Temple's inequality by Wick ordering in two dimensions

(a) A particle in two dimensions has H = −∇² + V with V = x⁴/2 + 4x² − xy/4 + y² (ħ²/2m = 1). E₀ is its lowest energy. Enclose E₀ from the mean and variance of H in a Gaussian.
(b) As in (a), with V = x⁴ + 4x² − xy/4 + y².
(c) As in (a), with V = 2x⁴ + 4x² − xy/4 + y².

Bounds are rounded outwards (lower ones down, upper ones up), and energy variances are rounded up. Gaps and percentages come from the rounded numbers as printed.

(a) The ground state is unchanged by every reversal of coordinates that keeps V; let E₁ be the next such level. With V₀ = 4x² + 81y²/100,
  V − V₀ = (1/2)(x² − 1/2)² + (1/2)(x − y/4)² + 127y²/800 − 1/8
V₀'s first such excited state is the one that grows as y² times its Gaussian, at 2 + 9/10 + 9/5 + 9/5 = 13/2, so E₁ ≥ 13/2 − 1/8 = 51/8 = ρ. If E₁ ≥ ρ, then (H − E₀)(H − ρ) ≥ 0, so a state of mean energy η < ρ and variance σ² gives Temple's bounds η − σ²/(ρ − η) ≤ E₀ ≤ η.

If a Gaussian φ² gives x the variance α, the Wick powers :x²: = x² − α, :x³: = x³ − 3αx and :x⁴: = x⁴ − 6αx² + 3α² are orthogonal, with ⟨(:xⁿ:)²⟩ = n!αⁿ. Mixed powers are their products. In them, the constant term of Hφ/φ is η and the rest gives σ².

Take φ = e^(−x² − y²/2), with variances (1/4, 1/2). Then
  Hφ/φ = x⁴/2 − xy/4 + 3
    = (1/2):x⁴: + (3/4):x²: − (1/4):xy: + 99/32
  σ² = (1/2)²(3/32) + (3/4)²(1/8) + (1/4)²(1/8) ≤ 0.102
with 69% of that from :x²:. So η = 99/32 and E₀ ≥ 99/32 − 0.102/(51/8 − 99/32) > 3.0626.

Take φ = e^(−13x²/12 − y²/2), with variances (3/13, 1/2). Then
  Hφ/φ = x⁴/2 − 25x²/36 − xy/4 + 19/6
    = (1/2):x⁴: − (1/468):x²: − (1/4):xy: + 6259/2028
  σ² = (1/2)²(1944/28561) + (1/468)²(18/169) + (1/4)²(3/26) ≤ 0.0243
with 70% of that from :x⁴:. So η = 6259/2028 and E₀ ≥ 6259/2028 − 0.0243/(51/8 − 6259/2028) > 3.0789.

So 3.0789 ≤ E₀ ≤ 3.0863, a gap of 0.24% of the zero-point energy. Numerically (uncertified) E₀ ≈ 3.08425. On the same scale the lower bounds 3.0626 and 3.0789 miss it by 0.70% and 0.17%, and the upper bounds 3.0938 and 3.0863 by 0.31% and 0.066%.

(b) With V₀ = 4x² + 81y²/100,
  V − V₀ = (x² − 1/2)² + (x − y/8)² + 279y²/1600 − 1/4
V₀'s first such excited state is the one that grows as y² times its Gaussian, at 2 + 9/10 + 9/5 + 9/5 = 13/2, so E₁ ≥ 13/2 − 1/4 = 25/4 = ρ.

Take φ = e^(−5x²/4 − y²/2), with variances (1/5, 1/2). Then
  Hφ/φ = x⁴ − 9x²/4 − xy/4 + 7/2
    = :x⁴: − (21/20):x²: − (1/4):xy: + 317/100
  σ² = (24/625) + (21/20)²(2/25) + (1/4)²(1/10) ≤ 0.133
with 66% of that from :x²:. So η = 317/100 and E₀ ≥ 317/100 − 0.133/(25/4 − 317/100) = 6879/2200 > 3.1268.

Take φ = e^(−7x²/6 − y²/2), with variances (3/14, 1/2). Then
  Hφ/φ = x⁴ − 13x²/9 − xy/4 + 10/3
    = :x⁴: − (10/63):x²: − (1/4):xy: + 1859/588
  σ² = (243/4802) + (10/63)²(9/98) + (1/4)²(3/28) ≤ 0.0597
with 85% of that from :x⁴:. So η = 1859/588 and E₀ ≥ 1859/588 − 0.0597/(25/4 − 1859/588) > 3.1422.

So 3.1422 ≤ E₀ ≤ 3.1616, a gap of 0.61% of the zero-point energy. Numerically (uncertified) E₀ ≈ 3.15778. On the same scale the lower bounds 3.1268 and 3.1422 miss it by 0.98% and 0.49%, and the upper bounds 3.1700 and 3.1616 by 0.39% and 0.12%.

(c) With V₀ = 121x²/25 + 81y²/100,
  V − V₀ = 2(x² − 22/75)² + (1/3)(x − 3y/8)² + 229y²/1600 − 968/5625
V₀'s first such excited state is the one that grows as y² times its Gaussian, at 11/5 + 9/10 + 9/5 + 9/5 = 67/10, so E₁ ≥ 67/10 − 968/5625 > 13/2 = ρ.

Take φ = e^(−3x²/2 − y²/2), with variances (1/6, 1/2). Then
  Hφ/φ = 2x⁴ − 5x² − xy/4 + 4
    = 2:x⁴: − 3:x²: − (1/4):xy: + 10/3
  σ² = 2²(1/54) + 3²(1/18) + (1/4)²(1/12) ≤ 0.58
with 86% of that from :x²:. So η = 10/3 and E₀ ≥ 10/3 − 0.58/(13/2 − 10/3) = 4489/1425 > 3.150.

Take φ = e^(−5x²/4 − y²/2), with variances (1/5, 1/2). Then
  Hφ/φ = 2x⁴ − 9x²/4 − xy/4 + 7/2
    = 2:x⁴: + (3/20):x²: − (1/4):xy: + 329/100
  σ² = 2²(24/625) + (3/20)²(2/25) + (1/4)²(1/10) ≤ 0.162
with 95% of that from :x⁴:. So η = 329/100 and E₀ ≥ 329/100 − 0.162/(13/2 − 329/100) = 34663/10700 > 3.239.

So 3.239 ≤ E₀ ≤ 3.290, a gap of 1.6% of the zero-point energy. Numerically (uncertified) E₀ ≈ 3.2829. On the same scale the lower bounds 3.150 and 3.239 miss it by 4.0% and 1.3%, and the upper bounds 3.334 and 3.290 by 1.6% and 0.22%.